Bounds on the charge gap of an acyclic C₁₁H₁₃ non-Kekulé triradical in the Hubbard model

The molecule is C₁₁H₁₃, with the SMILES [CH2]C(=C)C(=C)C=C([CH2])C([CH2])=C. Its 11 carbons, numbered in that order, have one π orbital each, and the 10 bonds are 1–2–3, 4–5, 6–7–8, 9–10, 2–4, 4–6, 7–9 and 9–11. The Hamiltonian is H = −t Σ hᵢⱼ + U Σ nᵢ↑nᵢ↓, where hᵢⱼ = Σσ (c†ᵢσ cⱼσ + h.c.) hops along a bond. Here t = 1 and U = 3, so energies are in units of t.

E(N) is the lowest energy of this finite lattice model with N π electrons and any spin. We bound Δ = E(12) + E(10) − 2E(11), the model's ionization energy less its electron affinity.

Bounds are rounded outwards (lower ones down, upper ones up). Differences and percentages come from the printed numbers.

The Hückel levels are ±2.1753, ±1.8478, ±1.1260, ±0.7654 and 0 (three times), so 11 free electrons leave an open shell, with three in the three orbitals at 0. The graph is bipartite, so particle–hole symmetry gives E(12) = E(10) + 3.

energy | N = 10 | N = 11 | N = 12 | second difference
free electrons | −11.8290 | −11.8290 | −11.8290 | 0.0000
least interaction energy | 0 | 0 | 3 | 3
best determinant found (upper bounds) | −6.491 | −5.751 | −3.491 | 1.520
Lanczos vector (upper bounds) | −7.387 | −6.531 | −4.387 | 1.288

The Lanczos vectors have spins 0, 1/2 and 0. To prove Δ > 0, lower bounds on E(10) and E(12) must add up to more than 2×(−6.531) = −13.062. For each N we minimize ⟨H⟩ over moments for which ⟨A†B⟩ is a positive semidefinite matrix and ⟨A†(Σnᵢ − N)⟩ = 0, averaging over the eight permutations of the atoms that preserve H, and verify the dual solution in interval arithmetic. For N = 11 every multiplet has a member with total Sᶻ = ½, so that is fixed too. Rung 0 draws A and B from 1, cᵢσ, nᵢ, nᵢ↑nᵢ↓, cᵢ↑cᵢ↓ and the spins Sᵢ, and each later rung adds a family, all together with adjoints, spin-rotated images and i ↔ j.

rung | added | most moments | seconds | E(10) ≥ | E(11) ≥ | E(12) ≥ | Δ ≥ | Δ ≤
0 | – | 173 | 0.8 | −11.829 | −11.829 | −8.829 | −7.596 | 11.884
1 | nᵢ↓cᵢ↑ on the 11 atoms | 231 | 0.7 | −8.489 | −7.381 | −5.489 | −0.916 | 2.988
2 | Sᶻᵢcⱼ↑ + S⁻ᵢcⱼ↓ on the 10 bonds | 416 | 1.6 | −7.960 | −6.856 | −4.960 | 0.142 | 1.938
3 | Sᶻᵢcₖ↑ + S⁻ᵢcₖ↓ on the 13 pairs i, k two bonds apart | 800 | 5.8 | −7.684 | −6.647 | −4.684 | 0.694 | 1.520
4 | c†ⱼ↓cᵢ↑cᵢ↓ on the 10 bonds | 1171 | 11 | −7.646 | −6.643 | −4.646 | 0.770 | 1.512
5 | nᵢcⱼ↑ on the 10 bonds | 1606 | 24 | −7.547 | −6.619 | −4.547 | 0.968 | 1.464
6 | c†c and cc on all 55 pairs (the D, Q and G conditions) | 2766 | 83 | −7.527 | −6.605 | −4.527 | 1.008 | 1.436

Rung 2 is the first to prove Δ > 0. By the last, 11 electrons are favoured over both 10 and 12 for every chemical potential between −6.531 + 7.527 = 0.996 and −4.527 + 6.531 = 2.004. Rung 4 shows that the determinants' 1.520 is too high. The last brackets on the three energies are 0.140, 0.074 and 0.140 wide, which makes that on Δ 0.428 wide, or 33% of the trial states' |Δ|.

Rung 6 gives these bounds when it is told less about the sector.

rung 6 with | E(10) ≥ | E(11) ≥ | E(12) ≥ | Δ ≥ | Δ ≤
no condition on Sᶻ | −7.527 | −6.610 | −4.527 | 1.008 | 1.446
only ⟨Σnᵢ⟩ = N | −7.527 | −6.610 | −4.527 | 1.008 | 1.446

These are some of the last rung's uncertified moments, with the symmetry-averaged trial states' in brackets.

moment | N = 10 | N = 11 | N = 12
⟨n₁⟩ | 0.936 (0.979) | 1.000 (1.000) | 1.064 (1.021)
⟨n₂⟩ | 0.938 (0.980) | 1.000 (1.000) | 1.062 (1.020)
⟨n₄⟩ | 0.888 (0.868) | 1.000 (1.000) | 1.112 (1.132)
⟨n₅⟩ | 0.888 (0.826) | 1.000 (1.000) | 1.113 (1.174)
⟨n₆⟩ | 0.832 (0.737) | 1.000 (1.000) | 1.168 (1.263)
Σ⟨nᵢ↑nᵢ↓⟩ | 0.899 (0.965) | 1.176 (1.198) | 1.899 (1.965)

For other values of U rung 5 gives:

U | E(10) | E(11) | E(12) | Δ ≥ | trial Δ | Δ ≤
1 | [−9.998, −9.961] | [−9.679, −9.644] | [−8.998, −8.961] | 0.292 | 0.366 | 0.436
2 | [−8.596, −8.501] | [−7.962, −7.897] | [−6.596, −6.501] | 0.602 | 0.792 | 0.922
4 | [−6.758, −6.545] | [−5.578, −5.478] | [−2.758, −2.545] | 1.440 | 1.866 | 2.066
8 | [−4.989, −4.707] | [−3.241, −3.162] | [3.011, 3.293] | 4.346 | 4.910 | 5.068
16 | [−3.695, −3.498] | [−1.685, −1.650] | [12.305, 12.502] | 11.910 | 12.304 | 12.374